Six strictly correlated electrons in a harmonic wire

On a continuous line, ρ is the density of oscillator levels of unit length, occupied by 2 in n = 0, 1 in n = 1, 1 in n = 2 and 2 in n = 3. Pairs at distance d repel with w = 1/(d + 1). V is the least mean repulsion of any plan, a joint distribution of the six positions with density ρ.

Bounds on the repulsion are rounded outwards (lower ones down, upper ones up). Gaps come from the printed numbers.

Let N(x) be the mean number to the left of x. For falling, convex w, Seidl's plan is optimal (Colombo, De Pascale and Di Marino): draw t uniformly from (0, 1), and put the electrons where N(x) = t, t + 1, t + 2, t + 3, t + 4 and t + 5. It keeps the count in every interval as steady as whole numbers allow. Here the electrons' territories meet at x = −1.58, −0.65, 0.00, 0.65 and 1.58.

To bound its energy, cut t into K equal slices. Since w is convex, a pair's mean repulsion in a slice is at least w at its mean distance (Jensen), and at most the chord of w there, drawn across all distances that the positions' ranges allow (w at the least, if they are unbounded). For K = 5, with the chords from unrounded positions:
t | ranges of the positions | mean positions | repulsion ≥ | ≤
0 to 0.2 | −∞ to −2.42, −1.58 to −1.37, −0.65 to −0.53, 0.00 to 0.14, 0.65 to 0.79, 1.58 to 1.77 | −2.703, −1.481, −0.590, 0.071, 0.721, 1.681 | 5.761 | 5.979
0.2 to 0.4 | −2.42 to −2.16, −1.37 to −1.15, −0.53 to −0.40, 0.14 to 0.28, 0.79 to 0.95, 1.77 to 1.96 | −2.281, −1.258, −0.465, 0.208, 0.868, 1.865 | 5.903 | 5.940
0.4 to 0.6 | −2.16 to −1.96, −1.15 to −0.95, −0.40 to −0.28, 0.28 to 0.40, 0.95 to 1.15, 1.96 to 2.16 | −2.055, −1.044, −0.340, 0.340, 1.044, 2.055 | 5.935 | 5.971
0.6 to 0.8 | −1.96 to −1.77, −0.95 to −0.79, −0.28 to −0.14, 0.40 to 0.53, 1.15 to 1.37, 2.16 to 2.42 | −1.865, −0.868, −0.208, 0.465, 1.258, 2.281 | 5.903 | 5.940
0.8 to 1 | −1.77 to −1.58, −0.79 to −0.65, −0.14 to 0.00, 0.53 to 0.65, 1.37 to 1.58, 2.42 to ∞ | −1.681, −0.721, −0.071, 0.590, 1.481, 2.703 | 5.761 | 5.979

Averaging over the slices, with the last upper bound standing for V in gap/V:
K | V ≥ | V ≤ | gap/V | time
1 | 5.84 | 8.08 | 38% | 0.03 s
2 | 5.84 | 6.40 | 9.6% | 0.04 s
5 | 5.8526 | 5.9618 | 1.9% | 0.1 s
20 | 5.8549 | 5.8676 | 0.22% | 0.4 s
100 | 5.85538 | 5.85682 | 0.025% | 2 s
500 | 5.855435 | 5.855637 | 0.0034% | 9 s

The dual certificate is the Kantorovich potential u, whose slope at x is the leftward force from the other electrons when one is at x. With u(−∞) = 0, uncertified and from unrounded positions:
x | ρ | N(x) | the others | u′ | u
−3 | 0.11 | 0.024 | −1.6, −0.6, 0.0, 0.7, 1.6 | 0.40 | 1.36
−2.5 | 0.50 | 0.158 | −1.4, −0.6, 0.1, 0.8, 1.7 | 0.51 | 1.58
−2 | 1.0 | 0.555 | −1.0, −0.3, 0.4, 1.1, 2.1 | 0.57 | 1.86
−1.5 | 0.95 | 1.083 | −2.7, −0.6, 0.1, 0.7, 1.7 | 0.38 | 2.14
−1 | 1.1 | 1.544 | −2.0, −0.3, 0.4, 1.1, 2.1 | 0.45 | 2.33
−0.5 | 1.6 | 2.244 | −2.4, −1.3, 0.2, 0.8, 1.8 | 0.21 | 2.53
0.5 | 1.6 | 3.756 | −1.8, −0.8, −0.2, 1.3, 2.4 | −0.21 | 2.53
1 | 1.1 | 4.456 | −2.1, −1.1, −0.4, 0.3, 2.0 | −0.45 | 2.33
1.5 | 0.95 | 4.917 | −1.7, −0.7, −0.1, 0.6, 2.7 | −0.38 | 2.14
2 | 1.0 | 5.445 | −2.1, −1.1, −0.4, 0.3, 1.0 | −0.57 | 1.86
2.5 | 0.50 | 5.842 | −1.7, −0.8, −0.1, 0.6, 1.4 | −0.51 | 1.58
3 | 0.11 | 5.976 | −1.6, −0.7, 0.0, 0.6, 1.6 | −0.40 | 1.36